Spin-polarized electrons in the n = 2 Landau level at ν = 1/7 with Rytova–Keldysh repulsion: bounds in the thermodynamic limit

Spin-polarized electrons are restricted to the n = 2 Landau level of the infinite plane, at filling ν = 1/7. In units of the magnetic length ℓ and e²/ℓ, the potential's Fourier transform is 2πf(q)/q with f = 1/(1 + 5 q), the level's form factor is F(q) exp(−q²/4) with F = 1 − q² + (1/8) q⁴, and a uniform background cancels the q = 0 term. Bound e, the least energy per particle of a translation-invariant state.

Bounds are rounded outwards (lower ones down, upper ones up). Gaps come from the printed numbers.

A full level has the exchange energy −X, with X = ½∫ f F² exp(−q²/2) dq ≈ 0.131734 (rounded up), and uniform Hartree–Fock has e₀ = −νX ≈ −0.01882. Fourier components b_G of the local filling add Σ b_G² U(G)/(2ν), where U is the direct minus the exchange potential. These periodic states (the crystals are triangular), averaged over translations, bound e from above. Each shows its first shells with |b_G| > 0.002, with U at the unrounded G, and r collects the other shells and the rounding.
Stripes of wave number 0.85, G ≈ 0.85, 1.70, 2.55: e₀ + (7/2)·[2·0.138²·(−0.224) + 2·0.124²·(−0.215) + 2·0.103²·(−0.208) + r] ≤ −0.101, with r ≈ −0.004.
Electron crystal, G ≈ 1.02, 1.76, 2.04: e₀ + (7/2)·[6·0.110²·(−0.237) + 6·0.066²·(−0.215) + 6·0.051²·(−0.213) + r] ≤ −0.11622, with r ≈ −0.00168.
Two-electron bubbles, G ≈ 0.72, 1.25, 1.44: e₀ + (7/2)·[6·0.109²·(−0.185) + 6·0.059²·(−0.230) + 6·0.041²·(−0.222) + r] ≤ −0.103, with r ≈ −0.004.
Three-electron bubbles, G ≈ 0.59, 1.02, 1.18: e₀ + (7/2)·[6·0.109²·(−0.088) + 6·0.058²·(−0.237) + 6·0.039²·(−0.234) + r] ≤ −0.080, with r ≈ −0.0043.

The pair projector on relative angular momentum m has the Fourier transform 4π L_m(q²) exp(−q²/2), with Laguerre's L_m. A positive-definite interaction costs at least its Hartree energy less its self-energy, which for that projector is ν − (−1)^m per particle. Pairs with even m don't occur, so their energies can be changed freely, and the others can be lowered. So add any pair energies w_m with w_m ≤ 0 for odd m and P(q) = f F² + 2q Σ w_m L_m(q²) ≥ 0 for q ≥ 0. Then e ≥ −X − (6/7) Σ_even w_m + (8/7) Σ_odd w_m.
With w₀, …, w₆ = −0.007, 0, −0.003, −0.003, −0.005, −0.002, 0, Σ w_m L_m(x) = −0.02 + 0.045 x − 0.062 x²/2! + 0.043 x³/3! − 0.015 x⁴/4! + 0.002 x⁵/5!, at x = q². An exact root count shows P ≥ 0, with local minima of 0.0011 at q ≈ 1.10, 0.0051 at q ≈ 2.17 and 0.084 at q ≈ 3.52. So e ≥ −0.131734 + (−6/7)·(−0.015) + (8/7)·(−0.005) ≥ −0.12460.
With w₀, …, w₈ = −0.0156, −0.0054, −0.0076, −0.0062, −0.0075, −0.0037, −0.0014, −0.0005, 0.0001, Σ w_m L_m(x) = −0.0478 + 0.0988 x − 0.1369 x²/2! + 0.1131 x³/3! − 0.0575 x⁴/4! + 0.017 x⁵/5! − 0.0021 x⁶/6! − 0.0003 x⁷/7! + 0.0001 x⁸/8!, at x = q². An exact root count shows P ≥ 0, with local minima of 0.00011 at q ≈ 1.06, 0.00094 at q ≈ 2.05 and 0.022 at q ≈ 3.05. So e ≥ −0.131734 + (−6/7)·(−0.032) + (8/7)·(−0.0158) ≥ −0.12237.

The table gives nearly the best such bound, with w_m to six places, as more m are used, so its rows are separate certificates that can beat the more coarsely rounded working above. It also describes the dual optimum (uncertified): the rings where P = 0, which carry all its structure factor, and its pairs per particle in each channel, which would be 2/7 without correlations.
m ≤ | e ≥ | gap | first rings, q | pairs, m = 1, 3, … | time
0 | −0.13174 | 16% | – | – | 50 ms
2 | −0.13174 | 16% | – | – | 0.2 s
4 | −0.13174 | 16% | – | – | 0.1 s
6 | −0.12382 | 7.8% | 1.09, 2.25, 3.62 | 0.04, 0, 0 | 0.4 s
8 | −0.12176 | 5.7% | 1.06, 2.04, 3.13 | 0, 0, 0, 0 | 0.4 s
12 | −0.12093 | 4.8% | 1.02, 1.89, 2.78 | 0, 0, 0, 0 | 0.4 s
20 | −0.12089 | 4.8% | 1.02, 1.88, 2.72 | 0, 0, 0, 0 | 0.6 s
32 | −0.12083 | 4.7% | 1.02, 1.78, 2.11 | 0, 0, 0, 0 | 1 s
So −0.12083 ≤ e ≤ −0.11622, with the lower bound from the row m ≤ 32, whose own certificate isn't printed. Gaps are shares of e₀ − (−0.11622) = 0.0974, and include the trial state's error.

Other fillings, with m ≤ 20:
ν | e ≥ | e ≤ | best state tried
1/6 | −0.12241 | −0.11691 | electron crystal
1/4 | −0.12482 | −0.11820 | two-electron bubbles
1/3 | −0.12670 | −0.12002 | two-electron bubbles
2/5 | −0.12791 | −0.12070 | three-electron bubbles
1/2 | −0.12878 | −0.12185 | three-electron bubbles